An exciton moving across a magnetic field

An electron and a hole with mass ratio m_h/m_e = 1.5 have pseudomomentum K = 0.2 across a field B = 0.2, which puts their guiding centres K/B = 1 apart. In units with reduced mass and Coulomb coupling 1, their relative motion has H = ½(p + A)² + 0.0048(x − 1)² + 0.0048y² − 1/r, with A = (−0.02y, 0.02x, 0). Enclose E, the lowest level with even parity under z → −z, in the 3D continuum.

Bounds, including intermediate ones, are rounded outwards (lower ones down, upper ones up). Gaps and percentages come from the printed numbers.

Expanded, H = H₀ − 1/r with H₀ = ½p² + 0.005ρ² − 0.0096x + 0.02L_z + 0.0048, where ρ² = x² + y². Its normal modes have Ω⁴ − 0.0208Ω² + 9.216e-5 = 0, or Ω = 0.08 and 0.12, and motion along z is free. So its spectrum in the sector starts at E₀ = 0.1.

By the diamagnetic inequality, 0.495(p + A)² − 1/r ≥ −0.5/0.99. The rest of H is at least 0.0097, so E ≥ −0.4954. Giving 0.465p² to the attraction puts its level n = 1 at −0.5/0.93. Then H₀ − 0.465p² has Ω⁴ − 0.0022Ω² + 9.000e-8 = 0, or Ω = 0.006458 and 0.04646; and a classical minimum of −0.005952, so it's at least 0.0205. Together, E ≥ −0.5172. From above, the trial function e^(−λr) with nℓ, m = 1s, 0 has ⟨H⟩ = 0.5λ² − λ + 0.0048 + 0.01/λ², and λ = 1 gives E ≤ −0.4852.

To prove E ≥ ε, show that H − ε has no negative eigenvalue. For a share t of the kinetic energy, write H − ε = [t(p² + λ²)/2 − 1/r] + W. The bracket is diagonal in the Sturmians, which are Coulomb functions with the common exponent λ and ⟨1/r⟩ = 1. Its entries are tλn − 1, with n = radial nodes + ℓ + 1, so only the first few are negative. If W ≥ 0, then W ≥ WP(PWP)⁻¹PW for any projector P (Aronszajn), and with P on a few Sturmians that leaves a finite matrix. For one function φ, with w = ⟨s, Wφ⟩ on each Sturmian s, the determinant changes sign, so that one negative eigenvalue is lifted, if ⟨φ, Wφ⟩ + Σw²/(tλn − 1) < 0. Sturmians left out of a table have w = 0.

Take t = 0.95, λ = 1 and ε = −0.486. Then H₀ − 0.475p² has Ω⁴ − 0.0018Ω² + 1.000e-8 = 0, or Ω = 0.00236068 and 0.0423607; and a classical minimum of −0.01824, so it's at least 0.0041206. That is at least ε + tλ²/2 = −0.011, so W ≥ 0. For the single Sturmian φ with nℓ, m = 1s, 0, which L_z annihilates,
  Wφ = [0.05/r − 0.0092 + 0.005ρ² − 0.0096x]φ.
The table has each operator's element between s and φ at λ = 1. By scaling, w is their sum with the weights −0.0092, 0.005 and −0.0096, plus 0.05 for s = φ.
s (nℓ, m) | overlap | ρ² | x | w | tλn − 1 | w²/(tλn − 1)
1s, 0 | 1 | 2 | 0 | 0.050800 | −0.05 | −0.051613
2s, 0 | −√2/2 | −3√2 | 0 | −0.014708 | 0.9 | 2.40e-4
2p, 1 | 0 | 0 | −1 | 0.0096000 | 0.9 | 1.02e-4
2p, −1 | 0 | 0 | 1 | −0.0096000 | 0.9 | 1.02e-4
3s, 0 | 0 | 2√3 | 0 | 0.017321 | 1.85 | 1.62e-4
3p, 1 | 0 | 0 | 1/2 | −0.0048000 | 1.85 | 1.25e-5
3p, −1 | 0 | 0 | −1/2 | 0.0048000 | 1.85 | 1.25e-5
3d, 0 | 0 | −√6 | 0 | −0.012247 | 1.85 | 8.11e-5
4s, 0 | 0 | −1 | 0 | −0.0050000 | 2.8 | 8.93e-6
4d, 0 | 0 | 1 | 0 | 0.0050000 | 2.8 | 8.93e-6
The last column and ⟨φ, Wφ⟩ = 0.050800 add up to −8.3e-5 < 0. That lifts the bracket's only negative entry, so E ≥ −0.486.

Now P takes all Sturmians with n ≤ N. The upper bound is Rayleigh–Ritz's in the same shells, with its own λ, and both are checked in interval arithmetic.
N | functions | λ | t | lower | upper | gap/binding | seconds, given λ
1 | 1 | 1 | 0.95 | −0.48592 | −0.48520 | 0.0012 | 0.01
2 | 4 | 0.9 | 0.95 | −0.485781 | −0.485690 | 1.6e-4 | 0.01
3 | 10 | 1 | 0.95 | −0.48575804 | −0.4857522 | 1.0e-5 | 0.01
5 | 35 | 1 | 0.95 | −0.485757213 | −0.485757175 | 6.5e-8 | 0.02
The binding energy obeys 0.585757175 ≤ E₀ − E ≤ 0.585757213, and relative gaps use its lower end. The earlier lower bounds fall short of the best upper one by 1.6% (diamagnetic inequality), 5.4% (shared kinetic energy) and 0.041% (one-function projection).

Perturbation theory from −1/2 adds 0.0148 at first order, and −3.583e-4 (ℓ = 0), −2.074e-4 (ℓ = 1) and −8.333e-5 (ℓ = 2) at second order. Its total, −0.4858490, is below the best lower bound by 0.016% of the binding energy.

The best Ritz function's moments (uncertified), with the first trial's in brackets, are ⟨1/r⟩ ≈ 1.02 (1.00), ⟨x²⟩ ≈ 0.932 (1.00), ⟨y²⟩ ≈ 0.929 (1.00), ⟨z²⟩ ≈ 0.969 (1.00), ⟨x⟩ ≈ 0.0366 (0) and ⟨L_z⟩ ≈ −3.32e-5 (0). The weights of ℓ = 0 and 1 are 0.9995 and 3.8e-4, with the rest at higher ℓ.

Varying m_h/m_e, which leaves E₀ the same:
m_h/m_e | binding at least | at most
1.25 | 0.58562 | 0.58563
1.5 | 0.58575 | 0.58576
2 | 0.58608 | 0.58609
5 | 0.58765 | 0.58768

The sector's lowest level of H + gx is concave in g, and its slope is the mean ⟨x⟩. So the chords between lower bounds at ±g and E ≤ −0.485757175 enclose that mean.
g | lower at g | lower at −g | mean ≥ | ≤
0.003 | −0.485664534 | −0.485884419 | 0.030 | 0.043
0.0003 | −0.485746394 | −0.485768377 | 0.0359 | 0.0374
0.00003 | −0.485756116 | −0.485758314 | 0.0353 | 0.0380
The exciton's velocity is dE/dK = 0.048·(1 − ⟨x⟩), so 0.046204 ≤ dE/dK ≤ 0.046277, against 0.048 without the field.